Ground-state phase diagram of the Ising model on the Cairo pentagonal lattice

The infinite Cairo pentagonal lattice has sites (0,0), (4,4) of type A and (1,−3), (−3,−1), (3,1), (−1,3) of type B, repeated with periods (8,0) and (0,8), with metric R² = x² + y². Each site has a spin σ = ±1, and H = Σ J σᵢσⱼ, counting each pair once, with couplings labelled by symmetry class.

class | R² | example | pairs per site
1 | 8 | (5,−1) to (3,1), B–B | 1/3
2 | 10 | (0,0) to (3,1), A–B | 4/3
6 | 40 | (−3,−1) to (3,1), B–B | 2/3

Bound the ground-state energy per site, E₀, for all real J₁, J₂ and J₆.

With spatial averages C = ⟨σᵢσⱼ⟩, the energy per site is E = (1/3)J₁C₁ + (4/3)J₂C₂ + (2/3)J₆C₆. An inequality that holds in every state of a small cluster can be averaged over all the cluster's symmetry images. That makes it a linear constraint on these moments in any configuration, periodic or not. Below, a, b, c, … are the values on a cluster's sites, in order, and brackets give the classes of their pairs.

On the straight row a (−3,−1), b (0,0), c (3,1) [ab, bc in class 2; ac in 6], ⟨(a−b+c)²⟩ = 3 − 4C₂ + 2C₆ ≥ 1, as the sum is odd, so L₁ = 1 − 2C₂ + C₆ ≥ 0.
On the sites of L₁, (a+b+c)² ≥ 1 gives L₂ = 1 + 2C₂ + C₆ ≥ 0.
On the 5-site cluster a (4,4), b (3,1), c (0,0), d (−1,3), e (1,5) [de in 1; ab, bc, cd, ea in 2], one of a = b, b = c, c = d, d ≠ e, e = a must fail. Their failure rates obey 4(1 − C₂)/2 + (1 + C₁)/2 ≥ 1, or L₃ = 3 + C₁ − 4C₂ ≥ 0.
On a (0,0), b (−1,3), c (1,5), d (4,4), e (3,1) [bc in 1; ab, cd, de, ea in 2], one of a ≠ b, b ≠ c, c ≠ d, d ≠ e, e ≠ a must fail. Their failure rates obey 4(1 + C₂)/2 + (1 + C₁)/2 ≥ 1, or L₄ = 3 + C₁ + 4C₂ ≥ 0.

These, with the obvious 1 + C₁ ≥ 0, 1 − C₁ ≥ 0 and 1 − C₆ ≥ 0, enclose a polytope with 8 vertices. As E is linear, its least value at a vertex bounds E₀ from below.

vertex | k with Lₖ = 0 | C₁ | C₂ | C₆ | E
I | 1, 3 | 1 | 1 | 1 | (J₁ + 4J₂ + 2J₆)/3
II | 2, 4 | 1 | −1 | 1 | (J₁ − 4J₂ + 2J₆)/3
III | 1, 2 | −1 | 0 | −1 | (−J₁ − 2J₆)/3
IV | 1, 2 | 1 | 0 | −1 | (J₁ − 2J₆)/3
V | 3 | −1 | 1/2 | 1 | (2J₂ + 2J₆ − J₁)/3
VI | 1, 3 | −1 | 1/2 | 0 | (2J₂ − J₁)/3
VII | 4 | −1 | −1/2 | 1 | (2J₆ − J₁ − 2J₂)/3
VIII | 2, 4 | −1 | −1/2 | 0 | (−J₁ − 2J₂)/3

Periodic structures realize these:
I: σ = +1 everywhere.
II: σ = −1 on type A and σ = +1 on type B.
III: σ = −1 only where x ≡ 3 mod 4 (6-site cell).
IV: σ = +1 only at (−3,−1), (0,0), (−5,1), (−1,3), (1,5), with periods (8,8), (8,−8) (12-site cell).
V: σ = −1 only at (1,−3), (−3,−1), (0,0), (3,1), (−1,3), with periods (8,8), (8,−8) (12-site cell).
VI: σ = −1 only at (1,−3), (−3,−1), (5,−1), (0,0), (−1,3), (−4,4), with periods (8,8), (8,−8) (12-site cell).
VII: σ = +1 only at (5,−1), (0,0), (−5,1), (7,3), (1,5), with periods (8,8), (8,−8) (12-site cell).
VIII: σ = −1 only at (0,0), (−5,1), (3,1), (7,3), (−4,4), (1,5), with periods (8,8), (8,−8) (12-site cell).

As all 8 are realized, the bound is always exact. A realized vertex is a ground state wherever no adjacent vertex (in brackets) is lower, for example:
II: J₂ ≥ 0 (I), J₂ ≥ J₆ (IV), J₂ ≥ J₁ (VII), J₂ ≥ J₁ + J₆ (VIII).
III: J₁ ≥ 0 (IV), J₂ + J₆ ≥ 0 (VI), J₆ ≥ J₂ (VIII).
IV: J₂ + J₆ ≥ 0 (I), J₆ ≥ J₂ (II), J₁ ≤ 0 (III).
V: J₁ + J₂ ≥ 0 (I), J₆ ≤ 0 (VI), J₂ ≤ 0 (VII).
VI: J₁ + J₂ + J₆ ≥ 0 (I), J₂ + J₆ ≤ 0 (III), J₆ ≥ 0 (V).
VII: J₁ ≥ J₂ (II), J₂ ≥ 0 (V), J₆ ≤ 0 (VIII).
VIII: J₁ + J₆ ≥ J₂ (II), J₂ ≥ J₆ (III), J₆ ≥ 0 (VII).

The last table starts from the box in which each moment has its own range, and admits the Lₖ by cluster size. It counts the region's vertices and those that a structure realizes. The searches whose results were kept took 0.4 s.

inequalities | vertices | realized | relative volume
none | 8 | 2 | 2.18
up to 3 sites | 6 | 4 | 1.09
up to 5 sites | 8 | 8 | 1.00